A particle in a wavy disc with the harmonics 2 and 3

A hard wall follows (1.5ρ cos t, ρ sin t), with ρ = 1 + 0.1 cos 2t + 0.05 cos 3t. Bound the lowest eigenvalue λ of the continuum −∇² inside.

Bounds, including those on the sums u and v, are rounded outwards (lower ones down, upper ones up). Percentages come from the printed bounds.

The area is 1.509375π, so Faber–Krahn gives λ ≥ 3.831. In polar coordinates, these two sums solve −∇²ψ = k²ψ exactly, for k = 2.1 and 2.16:

u = J₀(2.1r) − 0.11 J₁(2.1r) cos θ + 0.83 J₂(2.1r) cos 2θ + 0.19 J₃(2.1r) cos 3θ
v = J₀(2.16r) − 0.13 J₁(2.16r) cos θ + 0.8 J₂(2.16r) cos 2θ + 0.15 J₃(2.16r) cos 3θ

Along the part of the wall that symmetry doesn't repeat, with each term rounded to four decimals and left out if that gives zero:

t | r, θ | u on the wall | v on the wall
0° | 1.725, 0.0° | −0.3938 − 0.0095 + 0.3663 + 0.0762 = 0.0392 | −0.4005 − 0.0056 + 0.3389 + 0.0618 = −0.0054
15° | 1.651, 10.1° | −0.3755 − 0.0163 + 0.3601 + 0.0627 = 0.0310 | −0.3884 − 0.0140 + 0.3375 + 0.0511 = −0.0138
30° | 1.462, 21.1° | −0.2826 − 0.0321 + 0.2996 + 0.0276 = 0.0125 | −0.3086 − 0.0338 + 0.2879 + 0.0228 = −0.0317
45° | 1.230, 33.7° | −0.0884 − 0.0435 + 0.1458 − 0.0085 = 0.0054 | −0.1228 − 0.0492 + 0.1431 − 0.0071 = −0.0360
60° | 1.031, 49.1° | 0.1298 − 0.0404 − 0.0460 − 0.0250 = 0.0184 | 0.0953 − 0.0470 − 0.0458 − 0.0211 = −0.0186
75° | 0.914, 68.1° | 0.2705 − 0.0238 − 0.2004 − 0.0202 = 0.0261 | 0.2387 − 0.0280 − 0.2004 − 0.0171 = −0.0068
90° | 0.900, 90.0° | 0.2876 − 0.2719 = 0.0157 | 0.2563 − 0.2721 = −0.0158
105° | 0.988, 111.9° | 0.1813 + 0.0234 − 0.2211 + 0.0244 = 0.0080 | 0.1477 + 0.0274 − 0.2204 + 0.0206 = −0.0247
120° | 1.146, 130.9° | −0.0005 + 0.0374 − 0.0512 + 0.0319 = 0.0176 | −0.0357 + 0.0428 − 0.0506 + 0.0268 = −0.0167
135° | 1.320, 146.3° | −0.1733 + 0.0384 + 0.1518 + 0.0098 = 0.0267 | −0.2054 + 0.0425 + 0.1479 + 0.0081 = −0.0069
150° | 1.462, 158.9° | −0.2826 + 0.0321 + 0.2996 − 0.0276 = 0.0215 | −0.3086 + 0.0338 + 0.2879 − 0.0228 = −0.0097
165° | 1.547, 169.9° | −0.3326 + 0.0261 + 0.3747 − 0.0575 = 0.0107 | −0.3532 + 0.0260 + 0.3564 − 0.0472 = −0.0180
180° | 1.575, 180.0° | −0.3459 + 0.0239 + 0.3963 − 0.0684 = 0.0059 | −0.3647 + 0.0232 + 0.3756 − 0.0561 = −0.0220

A fine grid with a bound on the second derivative proves u ≥ 0.0048 and v ≤ −0.0054 on the whole wall. As v(0) = 1, a nodal domain of v lies inside, so λ ≤ 2.16² = 4.6656. If u were negative somewhere inside, that nodal domain would have the level 2.1², and so by Faber–Krahn an area of at least 1.311π. For r ≤ 0.45, |Jₘ(x)| ≤ (x/2)ᵐ/m! gives u ≥ J₀(0.945) − 0.148 > 0. The remaining area 1.306875π is too small. So u is positive, and by Barta λ ≥ 2.1² = 4.41. Linear programs for the coefficients, which must leave a margin for the gaps in the grid, give:

highest order | lower | upper | gap/upper | time
0 | 1.94 | 7.26 | 73% | 0.2 s
1 | 2.11 | 7.15 | 70% | 0.4 s
2 | 4.28 | 4.77 | 10% | 0.5 s
4 | 4.46 | 4.62 | 3.5% | 0.7 s
7 | 4.520 | 4.546 | 0.57% | 1.1 s
11 | 4.5299 | 4.5355 | 0.12% | 1.6 s
17 | 4.5320 | 4.5335 | 0.033% | 2.2 s

The best lower bound, 4.5320, beats Faber–Krahn by 18%.